Three Coulomb attractions of strengths 3, 2 and 1 between masses 1, 2 and ∞

In the 3D continuum (ħ = 1), three particles with masses 1, 2 and ∞ have
H = p₁²/2 + p₂²/4 − 3/r₁₂ − 2/r₁₃ − 1/r₂₃.
E is the bottom of the spectrum, with particle 3 fixed.

Final and intermediate bounds are rounded outwards (lower ones down, upper ones up), with their coefficients rounded in the safe direction and the minima after the result to the nearest. Gaps come from the printed bounds.

1. Pairs. If the momentum k is conjugate to a separation r, then ak² − g/r is a hydrogen atom, so at least −g²/(4a). A sum of such terms is at least the sum of their minima. If each particle splits its kinetic energy equally among its pairs, they get a = 3/8, 1/4, 1/8, and E ≥ −(9/(3/8) + 4/(1/4) + 1/(1/8))/4 = −12.

2. Better shares. Each of these momenta is conjugate to its pair's separation, and is squared using p₃ as a name for −p₁ − p₂:
k₁₂ = 0.58p₁ − 0.42p₂, k₁₂² = 0.58p₁² + 0.42p₂² − 0.2436p₃²
k₁₃ = 3p₁/4 − p₃/4, k₁₃² = 3p₁²/4 − 3p₂²/16 + p₃²/4
k₂₃ = 2p₂/3 − p₃/3, k₂₃² = −2p₁²/9 + 2p₂²/3 + p₃²/3
The kinetic energy is at least 0.512k₁₂² + 0.312k₁₃² + 0.14k₂₃², term by term:
p₁²: 0.58·0.512 + (3/4)·0.312 − (2/9)·0.14 ≤ 1/2
p₂²: 0.42·0.512 − (3/16)·0.312 + (2/3)·0.14 ≤ 1/4
p₃²: −0.2436·0.512 + (1/4)·0.312 + (1/3)·0.14 ≤ 0
So E ≥ −(9/0.512 + 4/0.312 + 1/0.14)/4 ≥ −9.386.

3. Local energy. The positive ψ = exp(−2r₁₂ − 2r₁₃ − 2r₂₃) cancels every 1/r, and by Barta's inequality E is at least the least value of
Hψ/ψ = −3 − 2 − 1 − 4·cos θ₁ − 2·cos θ₂,
where θᵢ is the triangle's angle at i. The cosine terms are largest on a line with particle 3 in the middle, where they give 4 + 2 = 6. So E ≥ −12.

4. A trial state. Any state's mean energy bounds E from above. Put r₁₂ = x + y, r₁₃ = x + z, r₂₃ = y + z, with volume r₁₂r₁₃r₂₃ dx dy dz. For the weight exp(−αx − βy − γz), let Π = αβγ. In units of 1/Π³, the overlap (the integral of 1) is 2(α + β + γ)(αβ + αγ + βγ) − 4Π, and the integral of 1/r₁₂ is 2α²β² + (α + β + γ)Π. By parts, ψ = e^(−F) has ⟨p²⟩ = ⟨∇²F⟩/2. Take ψ = exp(−r₁₂ − 3r₁₃/2 − 2r₂₃).
ψ² has (α, β, γ) = (5, 6, 7), Π = 210 and overlap 2·18·107 − 4·210 = 3012. 1/r₁₂ gives 2·30² + 3780 = 5580, 1/r₁₃ gives 2·35² + 3780 = 6230 and 1/r₂₃ gives 2·42² + 3780 = 7308.
Then p₁² gives 5580 + (3/2)·6230 = 14925 and p₂² gives 5580 + 2·7308 = 20196. The kinetic energy is (1/2)·14925 + (1/4)·20196 = 25023/2 and the net attraction is 3·5580 + 2·6230 + 7308 = 36508.
Multiplying the exponents by λ gives ⟨H⟩ ≤ 4.1539λ² − 12.120λ. At λ ≈ 1.459, E ≤ −12.120²/(4·4.1539) ≤ −8.840.

Result: −9.386 ≤ E ≤ −8.840. Relative to the trial state's total binding, 8.840, the gaps are 35.7% (equal shares), 6.2% (tuned shares) and 35.7% (local energy). A large basis gives −8.928 (uncertified), 0.458 above the lower bound and 0.088 below the upper.

In the trial state at λ = 1.459, ⟨p₁²⟩ ≈ 10.548, ⟨p₂²⟩ ≈ 14.273 and ⟨p₃²⟩ ≈ 16.934. The pair terms of step 2 then average:
12: 0.512·7.9874 − 3·2.7029 ≈ −4.019, against the minimum −4.395
13: 0.312·9.4683 − 2·3.0178 ≈ −3.081, against the minimum −3.205
23: 0.14·12.816 − 3.5400 ≈ −1.746, against the minimum −1.786

Second case. Three particles with masses 1, 2 and ∞ have
H = p₁²/2 + p₂²/4 − 3/r₁₂ − 3/r₁₃ − 4/r₂₃.

1. Pairs. If each particle splits its kinetic energy equally among its pairs, they get a = 3/8, 1/4, 1/8, and E ≥ −(9/(3/8) + 9/(1/4) + 16/(1/8))/4 = −47.

2. Better shares. Each of these momenta is conjugate to its pair's separation, and is squared using p₃ as a name for −p₁ − p₂:
k₁₂ = 0.77p₁ − 0.23p₂, k₁₂² = 0.77p₁² + 0.23p₂² − 0.1771p₃²
k₁₃ = 0.94p₁ − 0.06p₃, k₁₃² = 0.94p₁² − 0.0564p₂² + 0.06p₃²
k₂₃ = 5p₂/6 − p₃/6, k₂₃² = −5p₁²/36 + 5p₂²/6 + p₃²/6
The kinetic energy is at least 0.321k₁₂² + 0.303k₁₃² + 0.231k₂₃², term by term:
p₁²: 0.77·0.321 + 0.94·0.303 − (5/36)·0.231 ≤ 1/2
p₂²: 0.23·0.321 − 0.0564·0.303 + (5/6)·0.231 ≤ 1/4
p₃²: −0.1771·0.321 + 0.06·0.303 + (1/6)·0.231 ≤ 0
So E ≥ −(9/0.321 + 9/0.303 + 16/0.231)/4 ≥ −31.76.

3. Local energy. The positive ψ = exp(−2r₁₂ − 3r₁₃ − 8r₂₃) cancels every 1/r, and by Barta's inequality E is at least the least value of
Hψ/ψ = −3 − 9/2 − 16 − 6·cos θ₁ − 8·cos θ₂,
where θᵢ is the triangle's angle at i. The cosine terms are largest on a line with particle 3 in the middle, where they give 8 + 6 = 14. So E ≥ −37.5.

4. A trial state. Take ψ = exp(−r₁₂/2 − 2r₁₃ − 4r₂₃).
ψ² has (α, β, γ) = (5, 9, 12), Π = 540 and overlap 2·26·213 − 4·540 = 8916. 1/r₁₂ gives 2·45² + 14040 = 18090, 1/r₁₃ gives 2·60² + 14040 = 21240 and 1/r₂₃ gives 2·108² + 14040 = 37368.
Then p₁² gives (1/2)·18090 + 2·21240 = 51525 and p₂² gives (1/2)·18090 + 4·37368 = 158517. The kinetic energy is (1/2)·51525 + (1/4)·158517 = 261567/4 and the net attraction is 3·18090 + 3·21240 + 4·37368 = 267462.
Multiplying the exponents by λ gives ⟨H⟩ ≤ 7.3343λ² − 29.997λ. At λ ≈ 2.045, E ≤ −29.997²/(4·7.3343) ≤ −30.67.

Result: −31.76 ≤ E ≤ −30.67. Relative to the trial state's total binding, 30.67, the gaps are 53.2% (equal shares), 3.6% (tuned shares) and 22.3% (local energy). A large basis gives −30.80 (uncertified).

Since ⟨k²⟩ ≥ ⟨1/r⟩², step 2 also shows that the true ground state has Σ a(⟨1/r⟩ − g/(2a))² ≤ 31.76 − 30.67 = 1.09. Hence
⟨1/r₁₂⟩ lies within √(1.09/0.321) of 3/(2·0.321), so between 2.83 and 6.52; the trial state has 4.15.
⟨1/r₁₃⟩ lies within √(1.09/0.303) of 3/(2·0.303), so between 3.05 and 6.85; the trial state has 4.87.
⟨1/r₂₃⟩ lies within √(1.09/0.231) of 4/(2·0.231), so between 6.48 and 10.84; the trial state has 8.57.

Third case. Three particles with masses 1, 2 and ∞ have
H = p₁²/2 + p₂²/4 − 4/r₁₂ − 2/r₁₃ − 3/r₂₃.

1. Pairs. If each particle splits its kinetic energy equally among its pairs, they get a = 3/8, 1/4, 1/8, and E ≥ −(16/(3/8) + 4/(1/4) + 9/(1/8))/4 = −98/3 ≥ −32.67.

2. Better shares. Each of these momenta is conjugate to its pair's separation, and is squared using p₃ as a name for −p₁ − p₂:
k₁₂ = 3p₁/4 − p₂/4, k₁₂² = 3p₁²/4 + p₂²/4 − 3p₃²/16
k₁₃ = 0.9p₁ − p₃/10, k₁₃² = 0.9p₁² − 0.09p₂² + p₃²/10
k₂₃ = 0.7p₂ − 0.3p₃, k₂₃² = −0.21p₁² + 0.7p₂² + 0.3p₃²
The kinetic energy is at least 0.466k₁₂² + 0.218k₁₃² + 0.218k₂₃², term by term:
p₁²: (3/4)·0.466 + 0.9·0.218 − 0.21·0.218 ≤ 1/2
p₂²: (1/4)·0.466 − 0.09·0.218 + 0.7·0.218 ≤ 1/4
p₃²: −(3/16)·0.466 + 0.1·0.218 + 0.3·0.218 ≤ 0
So E ≥ −(16/0.466 + 4/0.218 + 9/0.218)/4 ≥ −23.50.

3. Local energy. The positive ψ = exp(−8r₁₂/3 − 2r₁₃ − 6r₂₃) cancels every 1/r, and by Barta's inequality E is at least the least value of
Hψ/ψ = −16/3 − 2 − 9 − (16/3)·cos θ₁ − 8·cos θ₂,
where θᵢ is the triangle's angle at i. The cosine terms are largest on a line with particle 3 in the middle, where they give 8 + 16/3 = 40/3. So E ≥ −29.67.

4. A trial state. Take ψ = exp(−r₁₂/2 − r₁₃ − 2r₂₃).
ψ² has (α, β, γ) = (3, 5, 6), Π = 90 and overlap 2·14·63 − 4·90 = 1404. 1/r₁₂ gives 2·15² + 1260 = 1710, 1/r₁₃ gives 2·18² + 1260 = 1908 and 1/r₂₃ gives 2·30² + 1260 = 3060.
Then p₁² gives (1/2)·1710 + 1908 = 2763 and p₂² gives (1/2)·1710 + 2·3060 = 6975. The kinetic energy is (1/2)·2763 + (1/4)·6975 = 12501/4 and the net attraction is 4·1710 + 2·1908 + 3·3060 = 19836.
Multiplying the exponents by λ gives ⟨H⟩ ≤ 2.2260λ² − 14.128λ. At λ ≈ 3.173, E ≤ −14.128²/(4·2.2260) ≤ −22.41.

Result: −23.50 ≤ E ≤ −22.41. Relative to the trial state's total binding, 22.41, the gaps are 45.8% (equal shares), 4.9% (tuned shares) and 32.4% (local energy). A large basis gives −22.59 (uncertified).

Since ⟨k²⟩ ≥ ⟨1/r⟩², step 2 also shows that the true ground state has Σ a(⟨1/r⟩ − g/(2a))² ≤ 23.50 − 22.41 = 1.09. Hence
⟨1/r₁₂⟩ lies within √(1.09/0.466) of 4/(2·0.466), so between 2.76 and 5.83; the trial state has 3.86.
⟨1/r₁₃⟩ lies within √(1.09/0.218) of 2/(2·0.218), so between 2.35 and 6.83; the trial state has 4.31.
⟨1/r₂₃⟩ lies within √(1.09/0.218) of 3/(2·0.218), so between 4.64 and 9.12; the trial state has 6.92.